The one-dimensional soft-Coulomb model of [Li–H–H]⁺

Four electrons on a continuous line repel by w(r) = 1/√(r² + 1), in atomic units. Fixed nuclei of charges 3, 1 and 1 at x = −2, 0.5 and 2 attract each with v(x) = −3/√((x + 2)² + 1) − 1/√((x − 0.5)² + 1) − 1/√((x − 2)² + 1). E is the lowest singlet, and E′ the lowest triplet. Nuclear repulsion is not included.

Bounds, including those on v, orbital energies and Onsager's cost, are rounded outwards (lower ones down, upper ones up). Gaps and the percentage recovered come from the printed numbers.

Cutting the line at ±13 with Neumann conditions can only lower E, and v ≥ −0.412 outside. With one, two, three or four electrons out there, their repulsion dropped and the rest bounded as below, the energy is at least −6.811 − 0.412 = −7.223, −5.290 − 2 × 0.412 = −6.114, −3.011 − 3 × 0.412 = −4.247 or −4 × 0.412 = −1.648. So a lower bound for |x| < 13 holds on the whole line, up to −7.223.

At the nuclei, v(−2) = −3 − 1/√7.25 − 1/√17 = −3.614, v(0.5) = −3/√7.25 − 1 − 1/√3.25 = −2.669 and v(2) = −3/√17 − 1/√3.25 − 1 = −2.282. Inside the cuts, orbitals 1 to 5 have energies of at least −3.011, −2.357, −1.892, −1.461, −1.095. Dropping w gives E ≥ −2 × 3.011 − 2 × 2.357 = −10.736.

Onsager: w is positive definite, so the four electrons with countercharges 1.8, 1 and 0.7 at −2, 0.5 and 2 have energy ≥ 0, self-terms included. In place of their repulsion, v becomes −1.2/√((x + 2)² + 1) − 0.3/√((x − 2)² + 1), at a cost of ½(4 + 1.8² + 1² + 0.7²)w(0) + 0.7w(1.5) + 1.8w(2.5) + 1.26w(4) ≤ 5.728. The new levels inside the cuts give E ≥ −2 × 0.907 − 2 × 0.494 − 5.728 = −8.530, recovering 74% of w's effect (about 3.00).

A preliminary trial state gives E ≤ −7.73. Bazley's inequality w ≥ P[P(w + c)⁻¹P]⁻¹P − c holds for any projection P and shift c > 0. If P keeps the orbital products with energy under the cutoff −7.73 + 6c, all others stay at or above −7.73, and a finite matrix gives the bound. Projected singly, the pairs in the orbitals (1,1,2,2), even or odd under exchange, would trade means for harmonic means:
pair | number | ⟨w⟩ | 1/⟨1/(w + 0.1)⟩ − 0.1
(1,1) even | 1 | 0.766 | 0.711
(1,2) odd | 3 | 0.505 − 0.072 ≈ 0.433 | 0.392
(1,2) even | 1 | 0.505 + 0.072 ≈ 0.577 | 0.486
(2,2) even | 1 | 0.618 | 0.507
First order is about −10.736 + 0.766 + 3 × 0.433 + 0.577 + 0.618 ≈ −7.476. The cutoff −7.13 keeps 139 singlets and gives −7.748. The best trial state's main configurations in the first eight orbitals have these uncertified weights.
orbitals | energy | in that matrix's lowest state | in the best trial state
(1,1,2,2) | −2 × 3.011 − 2 × 2.357 = −10.736 | 0.6961 | 0.6929
(1,1,2,3) | −2 × 3.011 − 2.357 − 1.892 = −10.271 | 0.1466 | 0.1471
(1,1,2,4) | −2 × 3.011 − 2.357 − 1.461 = −9.840 | 0.1010 | 0.1018
(1,2,2,3) | −3.011 − 2 × 2.357 − 1.892 = −9.617 | 0.0369 | 0.0367
(1,2,3,3) | −3.011 − 2.357 − 2 × 1.892 = −9.152 | 0.0034 | 0.0036
(1,1,2,5) | −2 × 3.011 − 2.357 − 1.095 = −9.474 | 0.0032 | 0.0032
(1,2,2,4) | −3.011 − 2 × 2.357 − 1.461 = −9.186 | 0.0026 | 0.0030
all others | – | 0.0102 | 0.0117

Rayleigh–Ritz with walls at ±13 gives upper bounds, and gaps are relative to w's effect, 3.00.
c | cutoff | Neumann states | lower | upper | gap | time
0.1 | −7.13 | 139 | −7.748 | −7.735 | 0.43% | 80 ms
0.3 | −5.93 | 460 | −7.7409 | −7.7365 | 0.15% | 0.19 s
0.5 | −4.73 | 1237 | −7.7387 | −7.7369 | 0.060% | 0.86 s
With fewer states, Neumann cuts at ±4 give −7.837 inside but only −8.763 outside, and walls there give −7.628. Neumann cuts at ±7 give −7.741 inside and −7.642 outside, and walls there give −7.736. Altogether −7.7387 ≤ E ≤ −7.7369.

The same method encloses the other state.
state | bound without w (inside the cuts) | main orbitals and weight | lower | upper | minus E
lowest triplet | −10.271 | (1,1,2,3), 72% | −7.4680 | −7.4630 | [0.2689, 0.2757]

Moving the three nuclei gives:
spacings | nuclear repulsion | that plus E | E′ − E
1.5, 0.5 | w(0.5) + 3w(1.5) + 3w(2) = 3.9002 | [−4.8917, −4.8859] | [0.3974, 0.4091]
2, 1 | w(1) + 3w(2) + 3w(3) = 2.9974 | [−5.2333, −5.2285] | [0.3567, 0.3667]
2.5, 1.5 | w(1.5) + 3w(2.5) + 3w(4) = 2.39648 | [−5.3423, −5.3404] | [0.2689, 0.2757]
3, 2 | w(2) + 3w(3) + 3w(5) = 1.9842 | [−5.3564, −5.3523] | [0.1764, 0.1884]
4, 3 | w(3) + 3w(4) + 3w(7) = 1.4681 | [−5.3076, −5.3005] | [0.0587, 0.0736]
So along this path the total has a local minimum between (2.5, 1.5) and (4, 3).